The Jordan–Wigner solution of the XY model in a field on an open chain of five sites

Each site has a spin ½ with Pauli matrices X, Y, Z, and a string is a product of these. Enclose the lowest eigenvalue E₀ of
  (a) H = −3X₁X₂ − 3X₂X₃ − 3X₃X₄ − 3X₄X₅ − Y₁Y₂ − Y₂Y₃ − Y₃Y₄ − Y₄Y₅ − 3Z₁ − 3Z₂ − 3Z₃ − 3Z₄ − 3Z₅
  (b) H = X₁X₂ − 2X₂X₃ − 2X₃X₄ + X₄X₅ − Y₁Y₂ − Y₂Y₃ − Y₃Y₄ − Y₄Y₅ − Z₁ − Z₂ − Z₃ − Z₄ − Z₅
  (c) H = −X₁X₂ + 2X₂X₃ + 2X₃X₄ − X₄X₅ − Y₁Y₂ + 2Y₂Y₃ + 2Y₃Y₄ − Y₄Y₅ − Z₁ − 3Z₂ − 3Z₃ − 3Z₄ − Z₅
  (d) H = −X₁X₂ − X₂X₃ − X₃X₄ − X₄X₅ − Y₁Y₂ − Y₂Y₃ − Y₃Y₄ − Y₄Y₅ − 2Z₁ − 2Z₂ − 2Z₃ − 2Z₄ − 2Z₅

Bounds, including intermediate ones, are rounded outwards (lower ones down, upper ones up). Percentages come from the rounded numbers as printed.

(a) Let aⱼ = Z₁⋯Zⱼ₋₁Xⱼ and bⱼ = Z₁⋯Zⱼ₋₁Yⱼ, which all anticommute and square to 1. Then X₁X₂ = ia₂b₁, X₂X₃ = ia₃b₂, X₃X₄ = ia₄b₃, X₄X₅ = ia₅b₄, Y₁Y₂ = ia₁b₂, Y₂Y₃ = ia₂b₃, Y₃Y₄ = ia₃b₄, Y₄Y₅ = ia₄b₅, Z₁ = −ia₁b₁, Z₂ = −ia₂b₂, Z₃ = −ia₃b₃, Z₄ = −ia₄b₄, Z₅ = −ia₅b₅. So H = Σ Mⱼₖ iaⱼbₖ. Rotating the a's and the b's separately makes M diagonal, so the levels are Σ ±ε over its singular values ε.

Here M = [[3, −1, 0, 0, 0], [−3, 3, −1, 0, 0], [0, −3, 3, −1, 0], [0, 0, −3, 3, −1], [0, 0, 0, −3, 3]] and MMᵀ = [[10, −12, 3, 0, 0], [−12, 19, −12, 3, 0], [3, −12, 19, −12, 3], [0, 3, −12, 19, −12], [0, 0, 3, −12, 18]], with characteristic polynomial x⁵ − 85x⁴ + 2256x³ − 20164x² + 43264x = x(x⁴ − 85x³ + 2256x² − 20164x + 43264). Its roots x = ε² give
  ε² = 0, so ε = 0
  1.76 < ε < 1.77, where x⁴ − 85x³ + 2256x² − 20164x + 43264 goes from about 16 to −282
  3.46 < ε < 3.47, where it goes from about −102 to 187
  5.22 < ε < 5.23, where it goes from about 464 to −127
  6.52 < ε < 6.53, where it goes from about −1157 to 1245
The lowest level is at least −1.77 − 3.47 − 5.23 − 6.53 = −17 and at most −16.960.

So −17.000 ≤ E₀ ≤ −16.960, and a zero mode makes it degenerate. The term-by-term bound, −31, is 82% deeper than this lower bound.

(b) Here M = [[1, −1, 0, 0, 0], [1, 1, −1, 0, 0], [0, −2, 1, −1, 0], [0, 0, −2, 1, −1], [0, 0, 0, 1, 1]] and MMᵀ = [[2, 0, 2, 0, 0], [0, 3, −3, 2, 0], [2, −3, 6, −3, −1], [0, 2, −3, 6, 0], [0, 0, −1, 0, 2]], with characteristic polynomial x⁵ − 19x⁴ + 109x³ − 244x² + 196x − 16 = (x − 4)(x − 2)²(x² − 11x + 1). Its roots x = ε² give
  ε² = 4, so ε = 2
  ε² = 2, so ε = √2, twice
  ε² = 11/2 − 3√13/2, so 0.302 < ε < 0.303
  ε² = 11/2 + 3√13/2, so 3.302 < ε < 3.303
The lowest level is at least −0.303 − √2 − √2 − 2 − 3.303 = −2803/500 − 2√2 ≥ −8.435 and at most −8.432.

So −8.435 ≤ E₀ ≤ −8.432, and the gap 2ε to the next level is at least 0.604. The term-by-term bound, −15, is 78% deeper than this lower bound.

(c) Here M = [[1, −1, 0, 0, 0], [−1, 3, 2, 0, 0], [0, 2, 3, 2, 0], [0, 0, 2, 3, −1], [0, 0, 0, −1, 1]] and MMᵀ = [[2, −4, −2, 0, 0], [−4, 14, 12, 4, 0], [−2, 12, 17, 12, −2], [0, 4, 12, 14, −4], [0, 0, −2, −4, 2]], with characteristic polynomial x⁵ − 49x⁴ + 512x³ − 920x² + 304x − 16 = (x² − 12x + 4)(x³ − 37x² + 64x − 4). Its roots x = ε² give
  0.25 < ε < 0.26, where x³ − 37x² + 64x − 4 goes from about −0.14 to 0.16
  1.32 < ε < 1.33, where it goes from about 0.47 to −1.0
  5.93 < ε < 5.94, where it goes from about −23 to 117
  ε² = 6 − 4√2, so 0.585 < ε < 0.586
  ε² = 6 + 4√2, so 3.414 < ε < 3.415
The lowest level is at least −0.26 − 0.586 − 1.33 − 3.415 − 5.94 = −11.531 and at most −11.499.

So −11.531 ≤ E₀ ≤ −11.499, and the gap 2ε to the next level is at least 0.5. The term-by-term bound, −23, is 99% deeper than this lower bound.

(d) Here M = [[2, −1, 0, 0, 0], [−1, 2, −1, 0, 0], [0, −1, 2, −1, 0], [0, 0, −1, 2, −1], [0, 0, 0, −1, 2]] and MMᵀ = [[5, −4, 1, 0, 0], [−4, 6, −4, 1, 0], [1, −4, 6, −4, 1], [0, 1, −4, 6, −4], [0, 0, 1, −4, 5]], with characteristic polynomial x⁵ − 28x⁴ + 246x³ − 736x² + 553x − 36 = (x − 9)(x − 4)(x − 1)(x² − 14x + 1). Its roots x = ε² give
  ε² = 9, so ε = 3
  ε² = 4, so ε = 2
  ε² = 1, so ε = 1
  ε² = 7 − 4√3, so 0.267 < ε < 0.268
  ε² = 7 + 4√3, so 3.732 < ε < 3.733
The lowest level is at least −0.268 − 1 − 2 − 3 − 3.733 = −10.001 and at most −9.999.

So −10.001 ≤ E₀ ≤ −9.999, and the gap 2ε to the next level is at least 0.534. The term-by-term bound, −18, is 80% deeper than this lower bound.